11 + 6 unequal charges on the sphere S² with the logarithmic repulsion −ln r

17 classical particles lie on the unit sphere in ℝ³: 11 of kind A with charge q = 1 and 6 of kind B with charge q = 3. A pair at chord distance r has the energy qq′ times −ln r. Enclose the lowest total energy E₀.

Bounds are rounded outwards (lower ones down, upper ones up). Unless stated otherwise, gaps come from the printed bounds, and shares of the gap are rounded so that they add up.

With t = x·y = 1 − r²/2, two unit charges have f(t) = −½ ln(2 − 2t). The zonal polynomials of S² are P₁ = t, P₂ = (3t² − 1)/2, P₃ = (5t³ − 3t)/2, P₄ = (35t⁴ − 30t² + 3)/8, … By the addition theorem, Σ_ij z_i z_j P_k(t_ij) ≥ 0 for any weights z.

First take z = q. Then any h = Σ c_k P_k ≤ f with c₁, c₂, … ≥ 0 gives E₀ ≥ [841c₀ − 65h(1)]/2, as Σq = 29 and Σq² = 65. That is the Delsarte–Yudin problem for M = 841/65 ≈ 12.938 equal particles. If their low multipoles vanished, a particle's partners would have Σ t^j = M⟨t^j⟩ − 1, with the uniform average ⟨t^j⟩, that is −1, 3.3128, −1, 1.5877, −1, 0.8484, … The best h of degree m touches f at the nodes t of their Gauss or Radau rule, with weights w, and proves 32.5 Σ w f. The table uses the unrounded t and w.
m | t (w) | f(t) | lower bound
1 | −0.084 (11.94) | −0.3868 | −150.1
2 | −1 (2.91), 0.211 (9.03) | −0.6931, −0.2278 | −132.4
3 | −0.633 (5.65), 0.409 (6.29) | −0.5917, −0.08364 | −125.70
4 | −1 (1.15), −0.421 (5.56), 0.475 (5.23) | −0.6931, −0.5222, −0.02432 | −124.31
5 | −0.902 (1.86), −0.347 (5.07), 0.487 (5.01) | −0.6680, −0.4955, −0.01283 | −124.16

A single h touches f at the same t for all pairs, whatever their charges. Instead give pairs of the kinds a and b their own h_ab = c_ab + Σ G_k[a, b] P_k ≤ f. If the matrices G_k are positive semidefinite, each multipole term T_k = ½ Σ_ij q_i q_j G_k[a_i, a_j] P_k(t_ij) is nonnegative, and E is a constant plus Σ_pairs qq′(f − h_ab) + Σ T_k. A certificate of degree 4, checked in interval arithmetic, is
h_AA = −0.23003 + 0.6682 P₁ + 0.2916 P₂ + 0.1435 P₃ + 0.0569 P₄
h_AB = −0.2367 + 0.6329 P₁ + 0.246 P₂ + 0.0952 P₃ + 0.0255 P₄
h_BB = −0.24865 + 0.5995 P₁ + 0.2076 P₂ + 0.0641 P₃ + 0.0115 P₄
The G_k pass an exact positivity test, with determinants 2.3×10⁻⁵, 2.0×10⁻⁵, 0.00014, 4.1×10⁻⁶. The constant is qq′c_ab for each pair, less ½q² Σ_k G_k[a, a] for each particle:
E₀ ≥ 55 × (−0.23003) + 198 × (−0.2367) + 135 × (−0.24865) − 5.5 × 1.1602 − 27 × 0.8827 = −123.3.

Semidefinite programs give the best certificates. The middle columns are the dual optimum's nearest shell with at least 0.05 partners, as t (partners), and are uncertified.
degree | A around A | A around B | B around B | lower bound | seconds
1 | 0.01 (10) | −0.066 (11) | −0.148 (5) | −149.9 | 0.08
2 | 0.345 (8.32) | 0.235 (7.76) | 0.111 (4.05) | −131.97 | 0.1
4 | 0.683 (4.71) | 0.494 (4.2) | 0.291 (2.98) | −123.289 | 0.2
5 | 0.747 (3.34) | 0.513 (4.42) | 0.278 (2.83) | −122.750 | 0.2
7 | 0.76 (2.55) | 0.552 (4.32) | 0.297 (2.32) | −122.460 | 0.3
12 | 0.761 (2.41) | 0.559 (4.25) | 0.314 (2.11) | −122.4047 | 0.7
20 | 0.762 (2.35) | 0.559 (4.32) | 0.313 (2.05) | −122.4046 | 1.2

The best of 800 numerical descents (point group C1) has its nearest pairs in these ranges (up to four in a row).
pairs | t (partners) | energy of all such pairs
A around A | 0.8 to 0.71 (2.55), 0.38 to 0.2 (2), 0.12 to 0.11 (0.36), 0.01 (0.18) | −12.50043
A around B | 0.6 to 0.42 (4), 0.1 to 0.09 (0.33), 0.02 to −0.12 (2), −0.21 to −0.26 (0.33) | −59.09916
B around B | 0.34 to 0.29 (2), 0.23 (0.33), −0.28 to −0.34 (1.33), −0.68 (0.33) | −50.74647
So −122.4046 ≤ E₀ ≤ −122.3460. Relative to the correlation energy (the 47.40 saved over random positions), the gap is 3.8% with a single h of degree 5, and with matrices 58% at degree 1, 20% at 2, 2.0% at 4, 0.85% at 5, 0.24% at 7, 0.12% at 12 and 0.12% at 20.

From unrounded values, the last gap comes from f − h on AB pairs (31%), T₆ (12%), T₅ (12%), f − h on AA pairs (11%) and other terms, each no larger (34% in all). In the degree-20 certificate, the top eigenvectors of G₁, G₂, …, times the charges, weight a B 2.79, 2.38, 1.79, 1.08, 0.28, −0.55 times as much as an A, against the charge ratio 3.